H₄³⁺ as an irregular planar cluster: a lower bound from the local energy of a combination of Slater functions

An electron moves around these fixed nuclei, with positions (x, y, z) in bohr:
  1: charge 1 at (3.4, −0.4, 0)
  2: charge 1 at (0.6, 1.4, 0)
  3: charge 1 at (−1.4, −1.7, 0)
  4: charge 1 at (−2.7, 0.7, 0)
E is the ground-state energy. In atomic units, without the constant repulsion between the nuclei, H = −∇²/2 + V, where V is the sum over the nuclei of −(charge)/(distance from the nucleus). Write Δ for ∇².
A variational calculation with many Gaussians gives E ≈ −1.4862 (computed). The task is to prove a lower bound without a basis set.

Terms that are alike share a coefficient, and are written as sums:
  Σ is over all the nuclei
  Σ_B is over nucleus 2
  Σ_C is over nucleus 3
  Σ_K is over the pair (3, 4), 2.7 apart
  Σ_L is over the pair (1, 2), 3.3 apart
  Σ_M is over the pair (2, 4), 3.4 apart
  Σ_N is over the pair (2, 3), 3.7 apart
  Σ_O is over the pair (1, 3), 5.0 apart
  Σ_T is over the triple (2, 3, 4)
Inside a sum, a, b and d are the electron's distances from the first, second and third nucleus. So |∇a| = 1 and Δa = 2/a, and c = ∇a·∇b is the cosine of the angle between the directions to the two nuclei. Also r² = x² + y² + z².

For a positive function P, which may have cusps but no kink across a surface, the local energy of φ = P is
  W = Hφ/φ = V − ΔP/(2P).
For any state ψ, integration by parts gives ⟨ψ|H − W|ψ⟩ = ∫|∇ψ − ψ∇φ/φ|²/2 ≥ 0, so E ≥ inf W (Barta's inequality). If P is a linear combination of fixed functions, W ≥ a given bound is one linear constraint on the coefficients for each point, so the best bound comes from linear programs, and needs no integrals. Only a few constraints are active. Adding a multiple of f to P changes W at the rate ((V − W)f − Δf/2)/P. The sum of these rates, weighted by the active constraints' Lagrange multipliers, is the rate at which the best bound starts to change, so it gives the coefficient's sign. The exception is an f that outgrows P far away, as a negative coefficient would then make P negative. Limits are for ε → 0⁺. Where W diverges, the constraint is that its leading coefficient is not negative, and the rates are those of that coefficient. The rates use the printed coefficients. Multipliers and optimized values are only computed. The multipliers add up to 1, apart from those where W diverges, and negligible ones are left out. “Proved” means that P > 0 and W ≥ the bound were verified for all configurations by interval arithmetic on boxes, with 1/r as a coordinate far away, and with each pole bounded through its coefficient. Proved bounds are rounded down, and the gaps and their percentages come from the bounds and E as printed.

Far away, W tends to −k²/2 if P falls off as exp(−kr), so the bound can only approach E if k ≤ √(−2E) ≈ 1.72. Start with equal orbitals on all the nuclei, P = Σ(exp(−1.5a)). At a nucleus, W has a pole with coefficient 1.5/P minus the charge. For one nucleus of each kind:
  nucleus 1: P ≈ 1.007, coefficient 0.490
  nucleus 2: P ≈ 1.017, coefficient 0.475
  nucleus 3: P ≈ 1.021, coefficient 0.469
  nucleus 4: P ≈ 1.023, coefficient 0.466
No pole is negative, and E ≥ −2.15 is proved, which leaves a gap of 0.66 to the computed E. W is lowest at (−0.9, 0.1, 0), 1.9 from nuclei 3 and 4, which is constraint (1).

Each new term comes from a scan of simple ones, with exponents and constants sized from the variational calculation. Every candidate in turn is added, with all the coefficients roughly optimized, and is set aside if that fails or makes them very large. One of the rest is picked by how close its bound comes to the computed E, with a penalty for a long formula. The other candidates shown are sampled afterwards, favouring those that gain, but leaving out any that beat it or nearly tie. Pairs of the candidates shown are tried too, though some may be skipped. A pair is kept only if it looks clearly better than those tried that include the term picked and have no tiny coefficient. The search also tries dropping a term that it added earlier. These tries are reported only when they are adopted.

Round 1. About 180 candidates are tried for a term βf, including these:
  f = Σ_L(b² exp(−1.5a)), Δf = Σ_L((6 − 3b²/a + 2.25b² − 6bc) exp(−1.5a)). It outgrows P far away, so β ≥ 0.
  f = Σ_N(exp(−1.5a)/(1 + b)), Δf = Σ_N((−3/(a(1 + b)) + 2.25/(1 + b) − 2/(b(1 + b)²) + 3c/(1 + b)² + 2/(1 + b)³) exp(−1.5a)).
  f = Σ_N(ab exp(−2a − 2b)), Δf = Σ_N((2a/b + 2b/a − 8a − 8b + 2c + 8ab − 4ac − 4bc + 8abc) exp(−2a − 2b)).
  f = Σ_C(exp(−1.5a)/(5 + a)), Δf = Σ_C((−3/(a(5 + a)) + 2.25/(5 + a) − 2/(a(5 + a)²) + 3/(5 + a)² + 2/(5 + a)³) exp(−1.5a)).
  f = Σ_N(ab exp(−a − b)), Δf = Σ_N((2a/b + 2b/a − 4a − 4b + 2c + 2ab − 2ac − 2bc + 2abc) exp(−a − b)).
With all the coefficients optimized again:
  f | rate at (1) | best β | bound
  Σ_L(b² exp(−1.5a)) | −0.0061 | no gain (meaning under about 1% of what is left to gain)
  Σ_N(exp(−1.5a)/(1 + b)) | 0.049 | 5.4 | −2.08
  Σ_N(ab exp(−2a − 2b)) | 0.017 | 30 | −2.02
  Σ_C(exp(−1.5a)/(5 + a)) | −0.0072 | −3.4 | −2.11
  Σ_N(ab exp(−a − b)) | 0.49 | 3.4 | −1.83
Keep Σ_N(ab exp(−a − b)), so that P = Σ(exp(−1.5a)) + β Σ_N(ab exp(−a − b)).
With β = 3.4, E ≥ −1.84 is proved, which leaves a gap of 0.35.
At the optimum, the active constraints are:
  (1) (−2.2, −0.3, 0), 1.1 from nucleus 4: multiplier 0.86
  (2) (−1.2, −1.2, 0), 0.54 from nucleus 3: multiplier 0.14

Round 2. About 180 candidates are tried for a term γf, including these:
  f = Σ_N((b² − a²) exp(−4b)), Δf = Σ_N((8a²/b − 24b − 16a² + 16ac + 16b²) exp(−4b)).
  f = Σ_K(exp(−1.5a)/(1 + b)), Δf = Σ_K((−3/(a(1 + b)) + 2.25/(1 + b) − 2/(b(1 + b)²) + 3c/(1 + b)² + 2/(1 + b)³) exp(−1.5a)).
  f = Σ_B(a² exp(−1.5a)), Δf = Σ_B((6 − 9a + 2.25a²) exp(−1.5a)). It outgrows P far away, so γ ≥ 0.
  f = Σ_N((b² − a²) exp(−2b)), Δf = Σ_N((4a²/b − 12b − 4a² + 8ac + 4b²) exp(−2b)).
  f = Σ_O(ab exp(−a − b)), Δf = Σ_O((2a/b + 2b/a − 4a − 4b + 2c + 2ab − 2ac − 2bc + 2abc) exp(−a − b)).
With all the coefficients optimized again:
  f | rates at (1), (2) | weighted sum | best γ | bound
  Σ_N((b² − a²) exp(−4b)) | 0.23, 8.2 | 1.3 | no gain
  Σ_K(exp(−1.5a)/(1 + b)) | 0.055, 0.20 | 0.075 | 0.99 | −1.79
  Σ_B(a² exp(−1.5a)) | −0.037, −0.14 | −0.051 | no gain
  Σ_N((b² − a²) exp(−2b)) | 1.4, 4.0 | 1.8 | 0.012 | −1.82
  Σ_O(ab exp(−a − b)) | −0.0023, −0.037 | −0.0072 | −0.60 | −1.83
Keep Σ_K(exp(−1.5a)/(1 + b)), so that P = Σ(exp(−1.5a)) + β Σ_N(ab exp(−a − b)) + γ Σ_K(exp(−1.5a)/(1 + b)).
With γ = 1 and β = 3, E ≥ −1.8 is proved, which leaves a gap of 0.31.
One more step was tried here, but is left out, as it gained little or was not proved.

Round 3. So far k = 1.5. Try other values in P = Σ(exp(−ka)) + β Σ_N(ab exp(−a − b)) + γ Σ_K(exp(−ka)/(1 + b)), optimizing the coefficients for each:
  k = 1.2: −1.75
  k = 1.3: −1.76
  k = 1.4: −1.77
  k = 1.5: −1.79
  k = 1.6: −1.84
  k = 1.7: −1.89
Keep k = 1.2, so that P = Σ(exp(−1.2a)) + β Σ_N(ab exp(−a − b)) + γ Σ_K(exp(−1.2a)/(1 + b)).
With γ = 1 and β = 1.6, E ≥ −1.75 is proved, which leaves a gap of 0.26.
At the optimum, the active constraints are:
  (1) (−1.62, 0.41, 0), 1.1 from nucleus 4: multiplier 0.93
  (2) (0.5, 1.2, 0), 0.22 from nucleus 2: multiplier 0.07

Round 4. About 180 candidates are tried for a term δf, including these:
  f = Σ_M(exp(−0.6a − 0.6b)/(a + b)), Δf = Σ_M((−1.2/(a(a + b)) − 1.2/(b(a + b)) + 0.72(1 + c)/(a + b) − 2/(a(a + b)²) − 2/(b(a + b)²) + 2.4(1 + c)/(a + b)² + 4(1 + c)/(a + b)³) exp(−0.6a − 0.6b)).
  f = Σ_M((a² − b²) exp(−2a)), Δf = Σ_M((−12a + 4b²/a + 4a² − 4b² + 8bc) exp(−2a)).
  f = Σ_M(exp(−a − b)), Δf = Σ_M((−2/a − 2/b + 2 + 2c) exp(−a − b)).
  f = Σ_M(exp(−0.24a − 0.96b)), Δf = Σ_M((−0.48/a − 1.92/b + 0.0576(17 + 8c)) exp(−0.24a − 0.96b)).
  f = Σ_K((a² − b²) exp(−2a)), Δf = Σ_K((−12a + 4b²/a + 4a² − 4b² + 8bc) exp(−2a)).
  f = Σ_T(exp(−0.4a − 0.4b − 0.4d)).
With all the coefficients optimized again:
  f | rates at (1), (2) | weighted sum | best δ | bound
  Σ_M(exp(−0.6a − 0.6b)/(a + b)) | 0.047, 0.011 | 0.044 | 2.3 | −1.690
  Σ_M((a² − b²) exp(−2a)) | 0.099, −20 | −1.3 | no gain
  Σ_M(exp(−a − b)) | 0.047, 0.027 | 0.046 | 2.3 | −1.689
  Σ_M(exp(−0.24a − 0.96b)) | 0.15, −0.13 | 0.13 | 0.66 | −1.713
  Σ_K((a² − b²) exp(−2a)) | 0.16, −0.0029 | 0.15 | no gain
  Σ_T(exp(−0.4a − 0.4b − 0.4d)) | 0.095, −0.12 | 0.080 | 1.2 | −1.685
Keep Σ_T(exp(−0.4a − 0.4b − 0.4d)), so that P = Σ(exp(−1.2a)) + β Σ_N(ab exp(−a − b)) + γ Σ_K(exp(−1.2a)/(1 + b)) + δ Σ_T(exp(−0.4a − 0.4b − 0.4d)).
With δ = 1, γ = 0.8 and β = 1, E ≥ −1.687 is proved, which leaves a gap of 0.20.

Round 5. The term Σ_K(exp(−1.2a)/(1 + b)) now adds little, as the others alone can reach −1.689.
Drop it, so that P = Σ(exp(−1.2a)) + β Σ_N(ab exp(−a − b)) + δ Σ_T(exp(−0.4a − 0.4b − 0.4d)).
With δ = 1.5 and β = 0.8, E ≥ −1.7 is proved, which leaves a gap of 0.21.
At the optimum, the active constraints are:
  (1) (1.8, 0.2, 0), 1.7 from nuclei 1 and 2: multiplier 0.78
  (2) (−2, −0.3, 0), 1.2 from nucleus 4: multiplier 0.22
  (3) (ε − 1.4, −1.7, 0), on nucleus 3: the coefficient of 1/ε in W, multiplier 0.25

Round 6. About 180 candidates are tried for a term γf, including these:
  f = Σ_L(exp(−a − b)), Δf = Σ_L((−2/a − 2/b + 2 + 2c) exp(−a − b)).
  f = x exp(−1.2√(5 + r²))/(5 + r²), Δf = (−6x/((5 + r²)√(5 + r²)) − 10x/(5 + r²)² + 1.44r²x/(5 + r²)² + 6r²x/((5 + r²)²√(5 + r²)) + 8r²x/(5 + r²)³) exp(−1.2√(5 + r²)).
  f = Σ_C(a exp(−1.2a)), Δf = Σ_C((2/a − 4.8 + 1.44a) exp(−1.2a)). It outgrows P far away, so γ ≥ 0.
  f = Σ_O(a² exp(−1.2b)), Δf = Σ_O((6 − 2.4a²/b + 1.44a² − 4.8ac) exp(−1.2b)). It outgrows P far away, so γ ≥ 0.
  f = Σ_L(b² exp(−1.2a)), Δf = Σ_L((6 − 2.4b²/a + 1.44b² − 4.8bc) exp(−1.2a)). It outgrows P far away, so γ ≥ 0.
  f = Σ_L(exp(−1.2b)/(1 + a)), Δf = Σ_L((−2.4/(b(1 + a)) + 1.44/(1 + a) − 2/(a(1 + a)²) + 2.4c/(1 + a)² + 2/(1 + a)³) exp(−1.2b)).
With all the coefficients optimized again:
  f | rates at (1), (2), (3) | weighted sum | best γ | bound
  Σ_L(exp(−a − b)) | 0.11, −0.00054, −0.00015 | 0.086 | 2.3 | −1.640
  x exp(−1.2√(5 + r²))/(5 + r²) | 0.017, −0.0028, 0.0028 | 0.013 | 4.9 | −1.648
  Σ_C(a exp(−1.2a)) | −0.016, 0.053, −0.86 | −0.22 | no gain
  Σ_O(a² exp(−1.2b)) | −0.23, −1.2, 4.1 | 0.58 | no gain
  Σ_L(b² exp(−1.2a)) | −2.6, −0.011, −0.030 | −2.0 | no gain
  Σ_L(exp(−1.2b)/(1 + a)) | 0.073, −0.0049, −0.0017 | 0.055 | 1.7 | −1.649
Keep Σ_L(exp(−a − b)), so that P = Σ(exp(−1.2a)) + β Σ_N(ab exp(−a − b)) + δ Σ_T(exp(−0.4a − 0.4b − 0.4d)) + γ Σ_L(exp(−a − b)).
With γ = 2, δ = 2.7 and β = 0.1, E ≥ −1.644 is proved, which leaves a gap of 0.16.
The search went further, but those steps are left out, as each gained little or was not proved.

In all, P = Σ(exp(−1.2a)) + 0.1 Σ_N(ab exp(−a − b)) + 2.7 Σ_T(exp(−0.4a − 0.4b − 0.4d)) + 2 Σ_L(exp(−a − b))
gives E ≥ −1.644. The gap is 11% of the binding energy, −E.